Anticommuting sets for the transverse-field Ising model on an infinite decorated chain of three sites per cell

Each site has a spin ½ with Pauli matrices X, Y, Z, and a string is a product of these. H is the sum of h over all shifts of the site numbers by multiples of 3. Enclose the ground-state energy per cell, e₀, for
  (a) h = −2Z₁Z₂ − 2Z₁Z₃ − Z₁Z₅ − Z₂Z₄ − Z₂Z₅ − 2X₁ − 2X₂ − 5X₃
  (b) h = −2Z₁Z₂ − 2Z₁Z₃ − Z₁Z₅ − 2Z₂Z₄ − 2Z₂Z₅ − 2X₁ − X₂ − 5X₃
  (c) h = Z₁Z₂ + Z₁Z₃ + Z₁Z₅ + Z₂Z₄ + Z₂Z₅ − 2X₁ − 2X₂ − 2X₃

Bounds are rounded outwards (lower ones down, upper ones up). Percentages come from the rounded numbers as printed.

(a) Giving each term its own lowest eigenvalue, e₀ ≥ −16. After averaging the state over shifts, a string and its shifts have the same mean. These terms anticommute:
  Z₁Z₂ with X₁, X₂
  Z₁Z₃ with X₁, X₃
  Z₁Z₅ with X₁, X₅
  Z₂Z₄ with X₂, X₄
  Z₂Z₅ with X₂, X₅
A sum Σ aP of mutually anticommuting strings squares to Σ a², so it is at least −√(Σ a²). Splitting the terms into such groups,
  −2X₁ − 2Z₁Z₂ ≥ −√(4 + 4) = −2√2
  −2X₂ − Z₂Z₄ ≥ −√(4 + 1) = −√5
  −5X₃ − 2Z₁Z₃ ≥ −√(25 + 4) = −√29
  −Z₁Z₅ − Z₂Z₅ ≥ −2 (term by term)
and e₀ ≥ −2 − 2√2 − √5 − √29 ≥ −12.4497.

Putting a = ⟨P⟩ gives Σ⟨P⟩² ≤ 1 on any such set. These inequalities can be added with weights, even where the sets overlap. The weighted sets
  4 × {Z₁Z₂, X₁}
  8 × {Z₁Z₃, X₃}
  2 × {Z₂Z₄, X₂}
  1 × {Z₁Z₅, X₁}
  1 × {Z₁Z₅, X₅}
  2 × {Z₂Z₅, X₂}
add up to 4⟨Z₁Z₂⟩² + 8⟨Z₁Z₃⟩² + 2⟨Z₁Z₅⟩² + 2⟨Z₂Z₄⟩² + 2⟨Z₂Z₅⟩² + 5⟨X₁⟩² + 5⟨X₂⟩² + 8⟨X₃⟩² ≤ 18. By Cauchy–Schwarz, with each squared coupling divided by its coefficient in that sum,
  ⟨h⟩² ≤ 18·(4/4 + 4/8 + 1/2 + 1/2 + 1/2 + 4/5 + 4/5 + 25/8) = 2781/20,
so e₀ ≥ −11.7920.

For an upper bound, take these blocks side by side (unnormalized, with Z = 1 on ↑), repeated every three sites:
  |↑↑⟩ + |↑↓⟩ + 4|↓↑⟩ + 6|↓↓⟩ on sites 1 and 3, with ⟨X₁⟩ = ⟨Z₁Z₃⟩ = 10/27, ⟨Z₁⟩ = −25/27, ⟨X₃⟩ = 25/27
  |↑⟩ + 6|↓⟩ on site 2, with ⟨X₂⟩ = 12/37, ⟨Z₂⟩ = −35/37
A term's mean is the product of its parts' means in the blocks. This gives ⟨h⟩ = −2·(−25/27)·(−35/37) − 2·(10/27) − (−25/27)·(−35/37) − (−35/37)·(−25/27) − (−35/37)·(−35/37) − 2·(10/27) − 2·(12/37) − 5·(25/27) ≤ −11.1580.

Hence −11.7920 ≤ e₀ ≤ −11.1580, a gap of 5.7% of the trial energy's depth below the spectrum's mean (at 0). A ring of 12 sites gives −11.192 (uncertified).

(b) Term by term, e₀ ≥ −17. Grouping the terms,
  −2X₁ − 2Z₁Z₂ ≥ −√(4 + 4) = −2√2
  −X₂ − 2Z₂Z₄ ≥ −√(1 + 4) = −√5
  −5X₃ − 2Z₁Z₃ ≥ −√(25 + 4) = −√29
  −Z₁Z₅ − 2Z₂Z₅ ≥ −3 (term by term)
and e₀ ≥ −3 − 2√2 − √5 − √29 ≥ −13.4497.

The weighted sets
  2 × {Z₁Z₂, X₁}
  5 × {Z₁Z₃, X₃}
  2 × {Z₂Z₄, X₄}
  1 × {Z₁Z₅, X₁}
  2 × {Z₂Z₅, X₂}
add up to 2⟨Z₁Z₂⟩² + 5⟨Z₁Z₃⟩² + ⟨Z₁Z₅⟩² + 2⟨Z₂Z₄⟩² + 2⟨Z₂Z₅⟩² + 5⟨X₁⟩² + 2⟨X₂⟩² + 5⟨X₃⟩² ≤ 12. By Cauchy–Schwarz,
  ⟨h⟩² ≤ 12·(4/2 + 4/5 + 1 + 4/2 + 4/2 + 4/5 + 1/2 + 25/5) = 846/5,
so e₀ ≥ −13.0077.

For an upper bound, take the state, repeated every three sites:
  |↓↑↑⟩ + |↓↑↓⟩ + 4|↓↓↑⟩ + 6|↓↓↓⟩ on sites 2, 4 and 6, with ⟨X₂⟩ = 0, ⟨Z₂⟩ = −1, ⟨X₄⟩ = ⟨Z₄Z₆⟩ = 10/27, ⟨Z₄⟩ = −25/27, ⟨X₆⟩ = ⟨Z₂Z₄⟩ = 25/27
This gives ⟨h⟩ = −2·(−25/27)·(−1) − 2·(10/27) − (−25/27)·(−1) − 2·(25/27) − 2·(−1)·(−1) − 2·(10/27) − 5·(25/27) = −344/27 ≤ −12.7407.

Hence −13.0077 ≤ e₀ ≤ −12.7407, a gap of 2.1% of the trial energy's depth below the spectrum's mean (at 0). A ring of 12 sites gives −12.803.

(c) Term by term, e₀ ≥ −11. Grouping the terms,
  −2X₁ + Z₁Z₂ ≥ −√(4 + 1) = −√5
  −2X₂ + Z₂Z₄ ≥ −√(4 + 1) = −√5
  −2X₃ + Z₁Z₃ ≥ −√(4 + 1) = −√5
  Z₁Z₅ + Z₂Z₅ ≥ −2 (term by term)
and e₀ ≥ −2 − 3√5 ≥ −8.7083.

The weighted sets
  2 × {Z₁Z₂, X₁}
  3 × {Z₁Z₃, X₃}
  2 × {Z₂Z₄, X₂}
  2 × {Z₁Z₅, X₁}
  2 × {Z₂Z₅, X₂}
add up to 2⟨Z₁Z₂⟩² + 3⟨Z₁Z₃⟩² + 2⟨Z₁Z₅⟩² + 2⟨Z₂Z₄⟩² + 2⟨Z₂Z₅⟩² + 4⟨X₁⟩² + 4⟨X₂⟩² + 3⟨X₃⟩² ≤ 11. By Cauchy–Schwarz,
  ⟨h⟩² ≤ 11·(1/2 + 1/3 + 1/2 + 1/2 + 1/2 + 4/4 + 4/4 + 4/3) = 187/3,
so e₀ ≥ −7.8952.

For an upper bound, start from the state with X₁ = X₂ = X₃ = 1, repeated every three sites. With c = cos θ and s = sin θ, U = exp(iθG/2) has U†PU = cP + i·sPG if P anticommutes with G. Apply U, with all its repeats, in turn for
  G = Z₁Y₃, c₁ = 24/25, s₁ = −7/25
  G = Z₁Y₅, c₂ = 24/25, s₂ = −7/25
  G = Y₂Z₄, c₃ = 24/25, s₃ = −7/25
Only products of the fixed strings have nonzero means in the starting state, so ⟨Z₁Z₂⟩ = ⟨Z₂Z₅⟩ = 0, ⟨Z₁Z₃⟩ = s₁ = −7/25, ⟨Z₁Z₅⟩ = s₂c₃ = −168/625, ⟨Z₂Z₄⟩ = c₂s₃ = −168/625, ⟨X₁⟩ = c₁c₂c₃ = 13824/15625, ⟨X₂⟩ = c₂c₃ = 576/625, ⟨X₃⟩ = c₁ = 24/25. This gives ⟨h⟩ = −7/25 − 168/625 − 168/625 − 2·(13824/15625) − 2·(576/625) − 2·(24/25) ≤ −6.3502.

Hence −7.8952 ≤ e₀ ≤ −6.3502, a gap of 24% of the trial energy's depth below the spectrum's mean (at 0). A ring of 12 sites gives −6.539.